The magnetization curve of the spin-½ Heisenberg chain of linear tetramers

Each cell n ∈ ℤ has spins aₙ, bₙ, cₙ and dₙ of length ½ (ħ = 1), and

H = H₀ − h Sᶻ_total, with H₀ = Σₙ [aₙ·bₙ + cₙ·dₙ + 0.5 bₙ·cₙ + 0.25 dₙ·aₙ₊₁].

Bound M, the ground state's Sᶻ per cell, for h ≥ 0.

Bounds on energies, M and h are rounded outwards (lower ones down, upper ones up). Widths come from the printed bounds.

Let e(h) be the ground-state energy per cell. At h = 0.6, the translates of

K = a₂·b₂ + 0.1 c₁·d₁ + 0.9 c₂·d₂ + 0.5 b₂·c₂ + 0.1 d₁·a₂ + 0.15 d₂·a₃ − 0.6 aᶻ₂ − 0.6 bᶻ₂ − 0.1 cᶻ₁ − 0.5 cᶻ₂ − 0.1 dᶻ₁ − 0.5 dᶻ₂

add up to H. The lowest sectors of K begin at −1.333 for total Sᶻ = −3/2 (21 states), −1.534 for −½ (35), −1.5441 for ½ (35) and −1.5431 for 3/2 (21). So e(0.6) ≥ −1.545.

Below, L ≤ e comes in the same way from clusters of up to ten spins, with the best added operator that cancels between translates. These are separate certificates, which are not printed, and L(0.6) = −1.5329 improves on the bound from K. A matrix-product state with ⟨H₀⟩ ≤ ε and magnetization m (both rounded safely) gives e ≤ U = ε − hm, rounded up. Reversing all spins shows that M ≥ 0 for h > 0. A ground state at h is a trial state at h′, so (h′ − h)M ≤ U(h) − L(h′), and the best h′ on each side gives the last column. A cluster certificate proves M = 2 for h > 1.391.

h | ε | m | U | L | proved M
0 | −1.53285 | 0 | −1.53285 | −1.5329 | within ±0.00009
0.2 | −1.53285 | 0 | −1.53285 | −1.5329 | 0 to 0.00013
0.4 | −1.53285 | 0 | −1.53285 | −1.5329 | 0 to 0.00025
0.6 | −1.53285 | 0 | −1.53285 | −1.5329 | 0 to 0.077
0.8 | −1.2913 | 0.3126 | −1.5413 | −1.5481 | 0.04 to 0.60
1 | −0.7079 | 0.9512 | −1.6591 | −1.6612 | 0.55 to 1.01
1.2 | −0.65908 | 1 | −1.85908 | −1.85966 | 0.98 to 1.27
1.4 | 0.6875 | 2 | −2.1125 | −2.1125 | 2

The trial energy −1.53285 exceeds L(0.6) by at most 0.00005, so M ≤ 0.00005/(0.6 − h) below 0.6. For 0 < h ≤ 0.45, this keeps M within 0 to 0.00034. The trial state at h = 0 has, averaged over n, ⟨aₙ·bₙ⟩ = −0.732, ⟨cₙ·dₙ⟩ = −0.732, ⟨bₙ·cₙ⟩ = −0.112 and ⟨dₙ·aₙ₊₁⟩ = −0.053.

At h = 0.4, the rows 0 and 0.6 give (−1.5329 + 1.53285)/0.4 ≤ M ≤ (−1.53285 + 1.5329)/0.2. That interval depends on the cluster (a run of sites in the order a₁, b₁, c₁, d₁, a₂, …) as follows. The row c₁…a₃ beats the −1.545 of K on the same cluster, because K has only simple weights and no other added operator.

best of up to three clusters of each length, by the sum of both L | L(0) | L(0.6) | M(0.4) | width, as a part of saturation | time
a₁…a₂ | −1.5404 | −1.552 | 0 to 0.096 | 4.8% | 0.08 s
a₁…b₂ | −1.5404 | −1.5424 | 0 to 0.048 | 2.4% | 0.1 s
c₁…a₃ | −1.53328 | −1.53374 | 0 to 0.0045 | 0.23% | 0.2 s
a₁…d₂ | −1.53328 | −1.53349 | 0 to 0.0032 | 0.16% | 0.5 s
a₁…a₃ | −1.53291 | −1.53291 | 0 to 0.00030 | 0.015% | 2 s
first table (up to 10 spins) | −1.5329 | −1.5329 | 0 to 0.00025 | 0.013% | 7 s

The rounded table can't prove an exactly flat plateau, but it limits how wide one can be. A state of magnetization M has ⟨H₀⟩ ≥ L + hM for every row of the first table. To be a ground state it must lie at or below every trial energy, which is possible only between the fields listed here for chosen values of M.

M | ⟨H₀⟩ ≥ | lowest h | highest h
0 | −1.5329 | 0 | (−1.2913 + 1.5329)/0.3126 ≤ 0.78
1 | −0.65966 | (−0.65966 + 0.7079)/(1 − 0.9512) ≥ 0.98 | (0.6875 + 0.65966)/(2 − 1) ≤ 1.35